The mixture A₂BC in a three-dimensional trap, with Gaussian forces

Two bosons A of mass 1, one particle B of mass 1 and one particle C of mass 3 move in ℝ³, each with p²/2m + ½mx² (ħ = ω = 1). A pair at distance r has V = 0 for AA, V = 2 exp(−r²) for AB, V = −3 exp(−r²) for AC and V = −2 exp(−r²) for BC. E is the ground-state energy.

Bounds, including those on the pairs' levels, are rounded outwards (lower ones down, upper ones up); a tiny safety margin can shift even round values. The gap and percentages come from the printed numbers.

The total mass is 2 + 1 + 3 = 6. Post's identity makes H − 3/2 a sum of pair terms ½wp² + ½kr² + V, with k = mm′/6 and w = (m + m′)²/(6mm′). Bazley's projection certifies their levels.
pair | number | k | w | √(wk) | first order | level ≥
AA | 1 | 1/6 | 2/3 | 0.3333 | 0.5000 + 0 | 0.4999
AB | 2 | 1/6 | 2/3 | 0.3333 | 0.5000 + 0.3849 | 0.7346
AC | 2 | 1/2 | 8/9 | 0.66667 | 1.0000 − 0.8417 | −0.1689
BC | 1 | 1/2 | 8/9 | 0.66667 | 1.0000 − 0.5611 | 0.2895
So E ≥ 1.5 + 0.4999 + 2 × 0.7346 − 2 × 0.1689 + 0.2895 = 3.4208.

The internal kinetic energy of A₂ can be reshared, since any normalized mix of pᵢ − P/N, pⱼ − P′/N′ and two species' relative momentum is conjugate to r, with P and P′ their total momenta. A share s from N bosons of total mass M gives like pairs w = 4s/M, and n unlike pairs √w = Σ√(s(N − 1)²/Mn) + √((M + M′)²/6MM′n). A gives 0.141 (was 1/3) to AA, 0.04 (was 1/6) to AB and 0.819 (was 1/2) to AC (0.31 s to optimize).
pair | w, rounded down | √(wk) | first order | level ≥
AA | 0.141 × 2 ≥ 0.28200 | 0.21679 | 0.3252 + 0 | 0.3251
AB | [√(0.04 × 1/4) + √(3/8)]² ≥ 0.50747 | 0.2908 | 0.4362 + 0.4398 | 0.6865
AC | [√(0.819 × 1/4) + √(25/72)]² ≥ 1.0852 | 0.7366 | 1.1049 − 0.7713 | 0.0445
BC | 8/9 ≥ 0.88888 | 0.66666 | 1.0000 − 0.5611 | 0.2895
Now E ≥ 1.5 + 0.3251 + 2 × 0.6865 + 2 × 0.0445 + 0.2895 = 3.5766.

From above take exp(−½Σar²), with a = 0.2 for AA, 0.063 for AB, 0.97 for AC and 0.68 for BC. A pair has ⟨r²⟩ = (3/2)R and ⟨exp(−r²)⟩ = (1 + R)^(−3/2), where R is its resistance in a network of conductances a. Modes within A have stiffness 2 × 0.2 + 1 × 0.063 + 1 × 0.97 = 1.433. Energies are rounded up.
pair | R | (3/4)a(1/m + 1/m′) | (3/4)kR | ⟨V⟩ | all such pairs
AA | 2/1.433 ≈ 1.396 | 0.3000 | 0.1745 | 0 | 0.4745
AB | (1/2)/1.433 + 1/0.6295 ≈ 1.9375 | 0.0945 | 0.2422 | 0.3973 | 1.4680
AC | (1/2)/1.433 + 1/2.0463 ≈ 0.837605 | 0.9700 | 0.3142 | −1.2043 | 0.1598
BC | 1/0.79832 ≈ 1.2526 | 0.6800 | 0.4698 | −0.5915 | 0.5583
With the centre of mass, E ≤ 4.1606.

So 3.5766 ≤ E ≤ 4.1606. The gap 0.5840 is 15% of the trial state's Σ|⟨V⟩| = 3.79, and resharing closed 21% of Post's. Gaussians of the unrounded widths overshoot the reshared levels by totals of 0.0009 for AA, 0.2989 for AB, 0.0742 for AC and 0.1210 for BC, leaving 0.0890 for the trial state's extra kinetic energy and rounding. Attraction wins, as E is below the free 6.

Changing only AB gives:
V for AB | A's share to AB | Post | reshared | upper
−2 exp(−r²) | 0.28 | 1.700 | 1.831 | 1.974
exp(−r²) | 0.04 | 3.246 | 3.399 | 3.731
4 exp(−r²) | 0.046 | 3.615 | 3.764 | 4.856